A sum of squares for six Pauli strings on two qubits

Each site has a spin ½ with Pauli matrices X, Y, Z, and a string is a product of these. Enclose the lowest eigenvalue E₀ of
  (a) H = −Y₁ + Z₂ − X₁X₂ − Z₁X₂ + Z₁Z₂ + Y₁Y₂
  (b) H = −2Y₁ + Z₂ − 2X₁X₂ + Z₁X₂ − Z₁Z₂ − Y₁Y₂
  (c) H = 4Y₁ − Z₂ + X₁X₂ − Z₁X₂ + Z₁Z₂ − 2Y₁Y₂
  (d) H = −3Y₁ − Z₂ − 2X₁X₂ − Z₁X₂ + 2Z₁Z₂ + 3Y₁Y₂

Bounds are rounded outwards (lower ones down, upper ones up). Unless stated otherwise, percentages come from the rounded numbers as printed.

(a) Giving each term its own lowest eigenvalue, E₀ ≥ −6. The aim is to write the energy as a constant plus squares A†A, whose means cannot be negative. In A†A, two strings with real coefficients leave a cross term only if they commute, and a relative factor i reverses that. Take
  A₁ = 3 − 6X₁X₂ + 5Y₁Y₂ + X₂ − 3iY₁ + 5iZ₁X₂ + iY₁X₂
    A₁†A₁ = 106 − 36X₁X₂ + 30Y₁Y₂ − 60Y₁ − 36Z₁X₂ + 60Z₁Z₂ − 12X₁ + 12Z₁ + 10Z₂
  A₂ = Z₁X₂ + 2X₁ − X₂ + iY₁X₂ + 2X₁Z₂
    A₂†A₂ = 11 − 2Z₁ + 2X₁ + 4Y₁Y₂ − 4X₁X₂ − 4Z₁X₂ + 8Z₂
Let W = A₁†A₁ + 6A₂†A₂, and compare it with the energy term by term:
operator | coefficient in W | in 60H
Y₁ | −60 | −60
Z₂ | 10 + 6·8 = 58 | 60
X₁X₂ | −36 + 6·(−4) = −60 | −60
Z₁X₂ | −36 + 6·(−4) = −60 | −60
Z₁Z₂ | 60 | 60
Y₁Y₂ | 30 + 6·4 = 54 | 60
X₁ | −12 + 6·2 = 0 | 0
Z₁ | 12 + 6·(−2) = 0 | 0
1 | 106 + 6·11 = 172 | 0
So 60H = W − 172 + 2Z₂ + 6Y₁Y₂. As ⟨W⟩ ≥ 0 and no string's mean exceeds 1 in size, E₀ ≥ (−172 − 2 − 6)/60 = −3.

For an upper bound, take the state (unnormalized, with Z = 1 on ↑):
  (2 + 2i)|↑↑⟩ + 7|↑↓⟩ + (−1 − i)|↓↑⟩ + (2 + 4i)|↓↓⟩ on sites 1 and 2, with ⟨Y₁⟩ = 56/79, ⟨Z₂⟩ = −59/79, ⟨X₁X₂⟩ = 10/79, ⟨Y₁Y₂⟩ = −38/79, ⟨Z₁X₂⟩ = 40/79, ⟨Z₁Z₂⟩ = −23/79
This gives ⟨H⟩ = −56/79 − 59/79 − 10/79 − 40/79 − 23/79 − 38/79 = −226/79 ≤ −2.8607.

Hence −3 ≤ E₀ ≤ −2.8607, a gap of 4.9% of the trial energy's depth below the spectrum's mean (at 0). Numerically (uncertified) E₀ ≈ −2.8711, so the lower bound has 93% of the slack. Of the unrounded lower bound's slack in the ground state, in shares rounded to add up, the squares in turn hold 35%, 22%, and the leftover terms 43%.

(b) Term by term, E₀ ≥ −8. Take
  A₁ = 2Z₁Z₂ + 6X₁ + (−6 − 3i)X₂ − 4iZ₁ + 3iY₂ + 2iX₁X₂ + 3iY₁Z₂
    A₁†A₁ = 123 + 36Z₂ + 36Z₁X₂ − 36Y₁Y₂ − 72X₁X₂ − 48Y₁ − 36Z₁Z₂
Let W = A₁†A₁:
operator | in W | in 36H
Y₁ | −48 | −72
Z₂ | 36 | 36
X₁X₂ | −72 | −72
Z₁X₂ | 36 | 36
Z₁Z₂ | −36 | −36
Y₁Y₂ | −36 | −36
1 | 123 | 0
So 36H = W − 123 − 24Y₁. Thus E₀ ≥ (−123 − 24)/36 = −49/12 ≥ −4.0834.

For an upper bound, take the state:
  i|↑↑⟩ + (1 − 6i)|↑↓⟩ + (1 − 3i)|↓↑⟩ + 7|↓↓⟩ on sites 1 and 2, with ⟨Y₁⟩ = 82/97, ⟨Z₂⟩ = −75/97, ⟨X₁X₂⟩ = ⟨Y₁Y₂⟩ = 38/97, ⟨Z₁X₂⟩ = −26/97, ⟨Z₁Z₂⟩ = 3/97
This gives ⟨H⟩ = −2·(82/97) − 75/97 − 2·(38/97) − 26/97 − 3/97 − 38/97 = −382/97 ≤ −3.9381.

Hence −4.0834 ≤ E₀ ≤ −3.9381, a gap of 3.7% of the trial energy's depth below the spectrum's mean (at 0). Numerically E₀ ≈ −3.9476, so the lower bound has 93% of the slack.

(c) Term by term, E₀ ≥ −10. Take
  A₁ = 4Z₁ − 7X₁X₂ − 9Z₁Z₂
    A₁² = 146 − 72Z₂ − 126Y₁Y₂
  A₂ = 1 + 4Z₁Z₂ − Y₁Y₂ − iY₂ − 4iX₁Z₂
    A₂†A₂ = 35 + 8Z₁Z₂ − 2Y₁Y₂ + 8X₁X₂ − 8Z₁X₂ + 32Y₁
Let W = A₁² + 9A₂†A₂:
operator | in W | in 72H
Y₁ | 9·32 = 288 | 288
Z₂ | −72 | −72
X₁X₂ | 9·8 = 72 | 72
Z₁X₂ | 9·(−8) = −72 | −72
Z₁Z₂ | 9·8 = 72 | 72
Y₁Y₂ | −126 + 9·(−2) = −144 | −144
1 | 146 + 9·35 = 461 | 0
So 72H = W − 461. As ⟨W⟩ ≥ 0, E₀ ≥ −461/72 ≥ −6.4028.

For an upper bound, take the state:
  (1 + 6i)|↑↑⟩ + 4|↑↓⟩ + 7|↓↑⟩ + (−1 − 4i)|↓↓⟩ on sites 1 and 2, with ⟨Y₁⟩ = −116/119, ⟨Z₂⟩ = 53/119, ⟨X₁X₂⟩ = 6/119, ⟨Y₁Y₂⟩ = 106/119, ⟨Z₁X₂⟩ = 22/119, ⟨Z₁Z₂⟩ = −11/119
This gives ⟨H⟩ = 4·(−116/119) − 53/119 + 6/119 − 22/119 − 11/119 − 2·(106/119) = −108/17 ≤ −6.3529.

Hence −6.4028 ≤ E₀ ≤ −6.3529, a gap of 0.79% of the trial energy's depth below the spectrum's mean (at 0). Numerically E₀ ≈ −6.3684, so the lower bound has 69% of the slack. The squares hold 72%, 28%.

(d) Term by term, E₀ ≥ −12. Take
  A₁ = 10Z₂ + 4Y₁Y₂ + 5Z₁ − 10iY₁X₂ − 3iX₁Y₂ − X₁Z₂
    A₁†A₁ = 251 + 160Z₁Z₂ + 230Y₁Y₂ − 160X₁X₂ − 20X₁ − 80Z₂ − 24Z₁ − 8Z₁X₂ + 6X₂
  A₂ = 1 − 3X₂ + 12Z₁ + 10iX₁ + iY₁
    A₂†A₂ = 255 − 6X₂ + 24Z₁ + 24X₁ − 240Y₁ − 72Z₁X₂
Let W = A₁†A₁ + A₂†A₂:
operator | in W | in 80H
Y₁ | −240 | −240
Z₂ | −80 | −80
X₁X₂ | −160 | −160
Z₁X₂ | −8 − 72 = −80 | −80
Z₁Z₂ | 160 | 160
Y₁Y₂ | 230 | 240
X₁ | −20 + 24 = 4 | 0
Z₁ | −24 + 24 = 0 | 0
X₂ | 6 − 6 = 0 | 0
1 | 251 + 255 = 506 | 0
So 80H = W − 506 + 10Y₁Y₂ − 4X₁. Thus E₀ ≥ (−506 − 10 − 4)/80 = −13/2 = −6.5.

For an upper bound, take the state:
  (1 + 4i)|↑↑⟩ + 3|↑↓⟩ − 5|↓↑⟩ + (1 + 3i)|↓↓⟩ on sites 1 and 2, with ⟨Y₁⟩ = 58/61, ⟨Z₂⟩ = 23/61, ⟨X₁X₂⟩ = −4/61, ⟨Y₁Y₂⟩ = −56/61, ⟨Z₁X₂⟩ = 16/61, ⟨Z₁Z₂⟩ = −7/61
This gives ⟨H⟩ = −3·(58/61) − 23/61 − 2·(−4/61) − 16/61 + 2·(−7/61) + 3·(−56/61) = −387/61 ≤ −6.3442.

Hence −6.5 ≤ E₀ ≤ −6.3442, a gap of 2.5% of the trial energy's depth below the spectrum's mean (at 0). Numerically E₀ ≈ −6.3562, so the lower bound has 92% of the slack. The squares hold 34%, 22%, and the leftover terms 44%.